Bound states of a waveguide link with two leads

· · · A B · · · ↑
· · C D E F G H I
· · J K L · · · ·
M N O P · · · · ·
· · · Q → · · · ·

The lettered columns are 2, 2, 1, 1, 2, 3, 1, 1 and 3 wide, and the rows, from the top, 2, 1, 3, 1 and 2 high. Each arrow continues its row or column to infinity. With hard walls, bound the eigenvalues λₙ of −∇² below the continuum.

Bounds are rounded outwards (lower ones down, upper ones up). Gaps and binding energies come from the printed numbers.

The leads are 2 and 3 wide, so the continuum's edge is π²/9 = 1.096623. Hersch's method gives each shared border its own number p, and adds p∫ψ² over that border to the energy on one side and −p∫ψ² on the other, which changes nothing in total. Each piece then separates into intervals with these Robin coefficients at their ends (∞ at walls), and λ₁ is at least the lowest piece's level. The table gives each interval's two coefficients and its ground state, with rounded constants and coordinates measured within the piece, and adds up the exact levels, each rounded down.

piece | x ends: ground state | y ends: ground state | level ≥
A | (∞, −0.43): sin(1.24x) | (−0.84, ∞): sinh(0.765(2−y)) | 1.527 − 0.585 = 0.942
B | (0.43, ∞): sin(0.990(2−x)) | (−0.53, ∞): sinh(0.213(2−y)) | 0.980 − 0.046 = 0.934
C | (∞, −1.3): sinh(0.978x) | (−0.27, ∞): sin(1.38(1−y)) | −0.956 + 1.896 = 0.940
D | (1.3, −0.19): sin(0.789x + 0.55) | (−0.25, 0.84): cos(0.563y + 0.42) | 0.622 + 0.316 = 0.938
E | (0.19, 2.98): sin(0.778(2−x) + 0.26) | (−0.1, 0.53): cos(0.573y + 0.17) | 0.604 + 0.328 = 0.932
F | (−2.98, 2.98): exp(−2.98x) | (∞, ∞): sin(πy) | −8.881 + 9.869 = 0.988
G | (−2.98, 2.98): exp(−2.98x) | (∞, ∞): sin(πy) | −8.881 + 9.869 = 0.988
H | (−2.98, 1.5): cosh(2.99(1−x) + 0.55) | (∞, ∞): sin(πy) | −8.911 + 9.869 = 0.958
I | (−1.5, ∞): sinh(1.50(3−x)) | (∞, 0.4): sin(1.79y) | −2.249 + 3.206 = 0.957
J | (∞, −0.76): sin(0.828x) | (0.77, 0.27): sin(0.498y + 0.57) | 0.686 + 0.247 = 0.933
K | (0.76, 0.02): cos(0.791x − 0.77) | (1.63, 0.25): sin(0.555y + 0.33) | 0.625 + 0.308 = 0.933
L | (−0.02, ∞): sin(0.772(2−x)) | (∞, 0.1): sin(0.580y) | 0.596 + 0.336 = 0.932
M | (∞, −2.98): sinh(2.98x) | (∞, ∞): sin(πy) | −8.881 + 9.869 = 0.988
N | (2.98, −2.98): exp(2.98x) | (∞, ∞): sin(πy) | −8.881 + 9.869 = 0.988
O | (2.98, −0.62): sin(0.533x + 0.18) | (∞, −0.77): sin(0.812y) | 0.284 + 0.659 = 0.943
P | (0.62, ∞): sin(1.89(1−x)) | (1.87, −1.63): sinh(1.62y + 1.3) | 3.564 − 2.628 = 0.936
Q | (∞, 1.24): sin(2.10x) | (∞, −1.87): sinh(1.87y) | 4.424 − 3.489 = 0.935

The lead at Q, with p = −1.24, has π²/4 − 1.24² ≥ 0.929 and the lead at I, with p = −0.4, has π²/9 − 0.4² ≥ 0.936. So λ₁ ≥ 0.929.

Cutting off a lead 1.5 widths down with a Robin wall of coefficient κ leaves a tail that costs at least its threshold minus κ². So λₙ is at least the smaller of that and the cut region's n-th level, which finite elements bound by Lehmann–Goerisch. The same functions, with tails that decay at the rate κ, give upper bounds. Binding is the edge minus the upper bound.

n | widest lead's κ | lower | upper | binding/edge | gap/binding
1 | 0.3434 | 0.978635 | 0.978648 | 10.8% | 0.011%

Neumann cuts at the arrows' tails (Robin ones in narrower leads) leave level 2 at or above 1.830, so exactly one level lies below the edge. The maps give the trial probabilities in percent (uncertified).

n = 1, with under 1% in the leads:
 ·  ·  ·  2  7  ·  ·  ·  ·
 ·  ·  1  8 15 <1 <1 <1 <1
 ·  ·  6 27 34  ·  ·  ·  ·
<1 <1 <1 <1  ·  ·  ·  ·  ·
 ·  ·  · <1  ·  ·  ·  ·  ·